A strict-correlation bound on the ground state of three electrons hopping on 5 sites of a kagome lattice

A finite lattice model has three spin-polarized electrons, at most one per site. Along two unit vectors at 60°, the sites are A (1,0), B (0,1), C (1,1), D (2,1), E (1,2):

   A
  B C D
     E

The softened Coulomb pair energy 200/√(r² + 2) is rounded to w = 115, 89, 82 at squared distances r² = 1, 3, 4. A trap 6r² around C gives the rounded site energies v = A 6, B 6, C 0, D 6, E 6. With n_i counting the particles on site i, the Hamiltonian is Ĥ = T + Σ v_i n_i + W, where W is the total repulsion and T hops with amplitude −t = −30 along the bonds AB, AC, BC, CD, CE, DE. E₀ is its lowest eigenvalue.

Bounds are rounded outwards (lower ones down, upper ones up) after allowing for numerical error, which can lower even a round value, and probabilities are rounded down. Gaps come from the printed numbers.

The pair energies are
    B   C   D   E
A 115 115  89  82
B     115  82  89
C         115 115
D             115

Upper bounds. Without hopping, a best configuration (list of occupied sites) is ABD, with repulsion 115 + 89 + 82 = 286 and site energy 18, so E₀ ≤ 304. A trial vector from diagonalizing 10 states gives E₀ ≤ 237.96, with ⟨n⟩ = A 0.68, B 0.68, C 0.27, D 0.68, E 0.68 (rounding makes them total 2.99). Gaps are relative to the 66.04 that hopping gains.

Lower bounds. For any potential u, Ĥ = (T + Σ (v_i + u_i) n_i) + (W − Σ u_i n_i). The first part describes free fermions, and is at least the sum of its lowest filled levels, which are rounded down here. The second is classical, and is at least its minimum over the 10 configurations.
1. Take u = 0. The filled levels sum to −73.19 − 24.00 + 36.00 = −61.19. The classical minimum is 286, at ABD (tied with ABE, ADE and BDE). So E₀ ≥ 224.81 (gap 20%).
2. Take u = −v, which leaves bare hopping. The filled levels sum to −76.85 − 30.00 + 30.00 = −76.85. The classical minimum is 286 + 18 = 304, at ABD (tied with ABE, ADE and BDE). So E₀ ≥ 227.15 (gap 16%).
3. Take the mean field of the trial occupations, Σ_{j≠i} w_ij ⟨n_j⟩, rounded and shifted: u = (0, 0, 87, 0, 0). The filled levels sum to −50.24 − 24.00 + 36.00 = −38.24. The classical minimum is 312 − 87 = 225, at ACE (tied with BCD). So E₀ ≥ 186.76 (gap 78%).
4. Maximize over u, which is Kohn–Sham theory with the strictly correlated functional, and round: u = (0, 0, 26, 0, 0). The filled levels sum to −64.00 − 24.00 + 36.00 = −52.00. The classical minimum is 286 + 0 = 286, at ABD (tied with ABE, ACE, ADE, BCD and BDE). So E₀ ≥ 234.00 (gap 6.0%).

Before u is rounded, mixtures of the free ground states and of the classical minima share one density, A 0.67, B 0.67, C 0.31, D 0.67, E 0.67 (uncertified; rounding makes them total 2.99). The gap of 3.96 has two sources: the trial vector lies 0.90 above step 4's sum of levels and 3.06 above its classical minimum. Eight of the vector's likeliest configurations are
configuration | repulsion W | Σu | W − Σu above its minimum | probability
ABD | 115 + 89 + 82 = 286 | 0 | 0 | 0.182
ABE | 115 + 82 + 89 = 286 | 0 | 0 | 0.182
ADE | 89 + 82 + 115 = 286 | 0 | 0 | 0.182
BDE | 82 + 89 + 115 = 286 | 0 | 0 | 0.182
ACE | 115 + 82 + 115 = 312 | 26 | 0 | 0.088
BCD | 115 + 82 + 115 = 312 | 26 | 0 | 0.088
ABC | 115 + 115 + 115 = 345 | 26 | 33 | 0.046
CDE | 115 + 115 + 115 = 345 | 26 | 33 | 0.046

Changing the hopping, with u optimized anew and each gap relative to that hopping's gain:
t | E₀ ≥, with u = 0 | E₀ ≥, best u | E₀ ≤ | gap
2 | 293.9 | 301.295 | 301.501 | 8.2%
8 | 280.9 | 288.73 | 290.29 | 11%
20 | 250.3 | 259.27 | 262.53 | 7.9%
30 | 224.8 | 234.00 | 237.96 | 6.0%
80 | 96.7 | 106.36 | 111.59 | 2.7%
200 | −210.6 | −200.85 | −195.04 | 1.2%